Classical Heisenberg spins on the edge-decorated honeycomb lattice, with J₁, J₂, J₃ and J₄

The infinite edge-decorated honeycomb lattice has sites (2,0), (0,2) of type A and (3,0), (1,1), (0,3) of type B, repeated with periods (2,2) and (−2,4), with metric R² = x² + xy + y². Each site has a classical unit vector S in three dimensions, and H = Σ J Sᵢ·Sⱼ, counting each pair once, with couplings labelled by symmetry class.

class | R² | example | pairs per site
1 | 1 | (2,0) to (1,1), A–B | 6/5
2 | 3 | (3,0) to (1,1), B–B | 6/5
3 | 4 | (2,0) to (0,2), A–A | 3/5
4 | 7 | (0,2) to (3,0), A–B | 12/5

Bound the ground-state energy per site, E₀, for (J₁, J₂, J₃, J₄) = (5, 1, 1, 1), (−6, −3, 1, 1), (12, 7, 3, −2) and (−10, 4, −1, 1).

Decimal bounds are rounded outwards (lower ones down, upper ones up). Gaps come from the printed bounds.

The Luttinger–Tisza method relaxes |S| = 1 on every site to ⟨|S|²⟩ = 1 on average. The energy is then a quadratic form in Fourier modes, so E₀ ≥ min λ(k), where λ is the lowest eigenvalue of Λ = ½ Σ J e^(ik·r), summed over the separations r from one sublattice to another. Here k·r = ux + vy, and the sublattices are those of (0,2), (2,0), (1,1), (0,3) and (3,0). The nonzero upper entries are
Λ₁₂ = (1/2)J₃(e^(i(2u−2v)) + e^(2iv) + e^(−2iu))
Λ₁₃ = (1/2)J₁ e^(i(u−v)) + (1/2)J₄(e^(i(−u+3v)) + e^(i(−3u+v)))
Λ₁₄ = (1/2)J₁ e^(iv) + (1/2)J₄(e^(i(2u−3v)) + e^(i(−2u−v)))
Λ₁₅ = (1/2)J₁ e^(−iu) + (1/2)J₄(e^(i(3u−2v)) + e^(i(u+2v)))
Λ₂₃ = (1/2)J₁ e^(i(−u+v)) + (1/2)J₄(e^(i(3u−v)) + e^(i(u−3v)))
Λ₂₄ = (1/2)J₁ e^(−iv) + (1/2)J₄(e^(i(2u+v)) + e^(i(−2u+3v)))
Λ₂₅ = (1/2)J₁ e^(iu) + (1/2)J₄(e^(i(−u−2v)) + e^(i(−3u+2v)))
Λ₃₄ = J₂ cos(u−2v)
Λ₃₅ = J₂ cos(2u−v)
Λ₄₅ = J₂ cos(u+v)

Symmetric points of the zone, with some exact eigenvalues, are:
k₁ = (0°, 0°): −3J₃/2, −J₂ (×2), and two more
k₂ = (60°, 0°): −J₂, and four more
k₃ = (60°, 30°): −J₂, and four more

For (5, 1, 1, 1), in terms of each class's mean C = ⟨Sᵢ·Sⱼ⟩, the energy per site is E = 6C₁ + (6/5)C₂ + (3/5)C₃ + (12/5)C₄ ≥ −51/5. A squared sum of the spins a, b, c, … of a cluster is never negative, and averaging it over the cluster's symmetry images constrains these means. Brackets give the classes of its pairs. Elaborate squares can do better than simple ones, but are listed only where they match the best bound from λ.
On the triangle a (2,0), b (3,0), c (0,2) [ab in class 1; ac in 3; bc in 4], ⟨|a + 2b + c|²⟩ = 6 + 4C₁ + 2C₃ + 4C₄, so L₁ = 3 + 2C₁ + C₃ + 2C₄ ≥ 0.
On the triangle a (2,0), b (3,0), c (1,1) [ab, ac in 1; bc in 2], ⟨|2a + b + c|²⟩ = 6 + 8C₁ + 2C₂, so L₂ = 3 + 4C₁ + C₂ ≥ 0. So E + 33/5 = (3/5)L₁ + (6/5)L₂ + (6/5)(1 + C₄) ≥ 0.
In floating point, λ = −6.8269, −3.2231, −4.2562 at the symmetric points. The least found is −6.8269, at k₁. That is weaker than the bound so far. The eigenvector at (0°, 0°) would need |S|² in about the ratio 1 : 1 : 0.63 : 0.63 : 0.63 on the sublattices.
Lyons and Kaplan fix ⟨|S|²⟩ on each type of site, so a shift of Λ’s diagonal that sums to zero costs unit spins nothing. Adding 12/5 on A and −8/5 on B lifts the least λ to −33/5, at k₁.
Collinear spins at azimuth k·r + φ on the site at r (one φ for each sublattice), with k = (0°, 0°), φ = (0°, 0°, 180°, 180°, 180°), all at polar angle 90° (as whenever none is given), have C = (−1, 1, 1, −1) and E = −33/5. So E₀ = −33/5. Relative to the size of the upper bound, the gaps were 55% (bonds) and 0 (squares).

For (−6, −3, 1, 1), E = −(36/5)C₁ − (18/5)C₂ + (3/5)C₃ + (12/5)C₄ ≥ −69/5.
On a (2,−1), b (2,0), c (3,0), d (1,1), e (0,2) [ab, bc, bd, de in 1; ac, ad, cd in 2; be in 3; ae, ce in 4], ⟨|2b + d − a − c − e|²⟩ = 8 − 6C₁ − 2C₂ − 4C₃ + 4C₄, so L₃ = 4 − 3C₁ − C₂ − 2C₃ + 2C₄ ≥ 0.
On (3,0), (1,1), (0,2) [bc in 1; ab in 2; ac in 4], ⟨|a − 2b + c|²⟩ = 6 − 4C₁ − 4C₂ + 2C₄, so L₄ = 3 − 2C₁ − 2C₂ + C₄ ≥ 0.
On (2,0), (1,1), (0,2) [ab, bc in 1; ac in 3], ⟨|a − 2b + c|²⟩ = 6 − 8C₁ + 2C₃, so L₅ = 3 − 4C₁ + C₃ ≥ 0.
On a (2,−1), b (3,0), c (1,1), d (0,2) [cd in 1; ab, ac, bc in 2; ad, bd in 4], L₆ = ⟨|a + b − 2c + d|²⟩ = 7 − 4C₁ − 6C₂ + 4C₄ ≥ 0. So E + 528/65 = (12/65)L₃ + (48/65)L₄ + (63/65)L₅ + (21/65)L₆ ≥ 0.
Here λ = −8.4195, −6.8584, −15/2 at the symmetric points. The least found is −8.4195, at k₁. That is weaker than the bound so far. The eigenvector at (0°, 0°) would need |S|² = (0.49, 0.49, 1.34, 1.34, 1.34) on the sublattices.
Adding −273/100 on A and 91/50 on B lifts the least λ to −7.8212, at k₁. A grid of N steps along each reciprocal period misses at most B(2π/N)²/8, where B sums bounds on Λ's second derivatives in those phases. With B = 55/9, the grid N = 8192 (refined only where needed, in interval arithmetic) has the least λ = −7.8212, and so proves E₀ ≥ −7.8213, in 3 s.
Coplanar spins with k = (9.8°, −9.8°), φ = (0°, −1.6°, −0.8°, −0.8°, −0.8°) have C = (0.97084, 0.91414, 0.88565, 0.80517) and E ≤ −7.8171. So −7.8213 ≤ E₀ ≤ −7.8171. The gaps were 77% (bonds), 3.9% (squares) and 0.054% (Lyons–Kaplan).

For (12, 7, 3, −2), E = (72/5)C₁ + (42/5)C₂ + (9/5)C₃ − (24/5)C₄ ≥ −147/5.
On the sites of L₆, L₇ = ⟨|c + 2d − a − b|²⟩ = 7 + 4C₁ − 2C₂ − 8C₄ ≥ 0.
On the centred triangle a (2,−1), b (2,0), c (3,0), d (1,1) [ab, bc, bd in 1; ac, ad, cd in 2], ⟨|a + b + c + d|²⟩ = 4 + 6C₁ + 6C₂, so L₈ = 2 + 3C₁ + 3C₂ ≥ 0.
On the sites of L₅, L₉ = ⟨|a + b + c|²⟩ = 3 + 4C₁ + 2C₃ ≥ 0.
On (2,−1), (3,0), (0,2) [ab in 2; ac, bc in 4], L₁₀ = ⟨|a + b − c|²⟩ = 3 + 2C₂ − 4C₄ ≥ 0. So E + 127/10 = (12/25)L₇ + (74/25)L₈ + (9/10)L₉ + (6/25)L₁₀ ≥ 0.
Here λ = −7, −21/2, −12.0885 at the symmetric points. The least found is −12.4271, at k = (29.9°, −10.4°). With B = 119/9, the grids N = 8, 64, 8192 have the least λ = −12.4127, −12.42705, −12.42705, and so prove E₀ ≥ −13.5, −12.443, −12.4271, in 10 s. The eigenvector there would need |S|² in about the ratio 0.72 : 0.72 : 1 : 0.02 : 0.39 on the sublattices.
Adding 17/7 on A and −34/21 on B lifts the least λ to −12.2105, at k = (40°, 19.6°). With B = 119/9, the grid N = 8192 has the least λ = −12.21046, and so proves E₀ ≥ −12.2105, in 10 s. The eigenvector there would need |S|² = (1.00, 1.00, 0.34, 0.30, 2.36) on the sublattices.
Coplanar spins with k = (82°, 41°), φ = (0°, 39.2°, −120.3°, 159.5°, −160.4°) have C = (−0.404767, −0.221001, −0.535589, 0.461350) and E ≤ −10.8635. Noncoplanar spins with k = (0°, 36.3°), φ = (0°, 180°, −90°, 90°, 0°) and polar angles (95°, 95°, 108.6°, 108.6°, 0°) have C = (−0.383157, −0.268267, −0.521051, 0.473552) and E ≤ −10.9818. Noncoplanar spins, optimized in the 30-site cell with periods (6,−6), (6,6) (directions not listed), have C = (−0.468053, −0.166667, −0.539393, 0.599094) and E ≤ −11.9865. So −12.2105 ≤ E₀ ≤ −11.9865. The gaps were 145% (bonds), 6.0% (squares), 3.7% (Luttinger–Tisza) and 1.9% (Lyons–Kaplan).

For (−10, 4, −1, 1), E = −12C₁ + (24/5)C₂ − (3/5)C₃ + (12/5)C₄ ≥ −99/5.
On the sites of L₈, L₁₁ = ⟨|a − 2b + c + d|²⟩ = 7 − 12C₁ + 6C₂ ≥ 0.
On a (2,−1), b (2,0), c (3,0), d (0,2) [ab, bc in 1; ac in 2; bd in 3; ad, cd in 4], L₁₂ = ⟨|a − 2b + c + d|²⟩ = 7 − 8C₁ + 2C₂ − 4C₃ + 4C₄ ≥ 0.
On the sites of L₆, L₁₃ = ⟨|a + b − c + 2d|²⟩ = 7 − 4C₁ − 2C₂ + 8C₄ ≥ 0. So E + 42/5 = (33/40)L₁₁ + (3/20)L₁₂ + (9/40)L₁₃ ≥ 0.
Here λ = −7.6386, −8.5786, −17/2 at the symmetric points. The least found is −8.5909, at k = (55.4°, −4.3°). That is weaker than the bound so far. The eigenvector there would need |S|² = (1.4185, 1.4185, 0.0017, 1.1100, 1.0513) on the sublattices.
Adding 27/10 on A and −9/5 on B lifts the least λ to −8.2079, at k = (51.5°, −1.8°). With B = 8, the grid N = 8192 has the least λ = −8.2079, and so proves E₀ ≥ −8.2080, in 8 s. The eigenvector there would need |S|² = (0.999, 0.999, 1.720, 0.006, 1.276) on the sublattices.
Coplanar spins with k = (0°, −60°), φ = (0°, 120°, −120°, 60°, 60°) have C = (2/3, 1/6, 0, −1/3) and E = −8. Noncoplanar spins, optimized in the 35-site cell with periods (6,0), (−4,14) (directions not listed), have C = (0.632515, 0.100502, −0.172545, −0.479646) and E ≤ −8.1553. So −8.2080 ≤ E₀ ≤ −8.1553. The gaps were 143% (bonds), 3.0% (squares) and 0.65% (Lyons–Kaplan).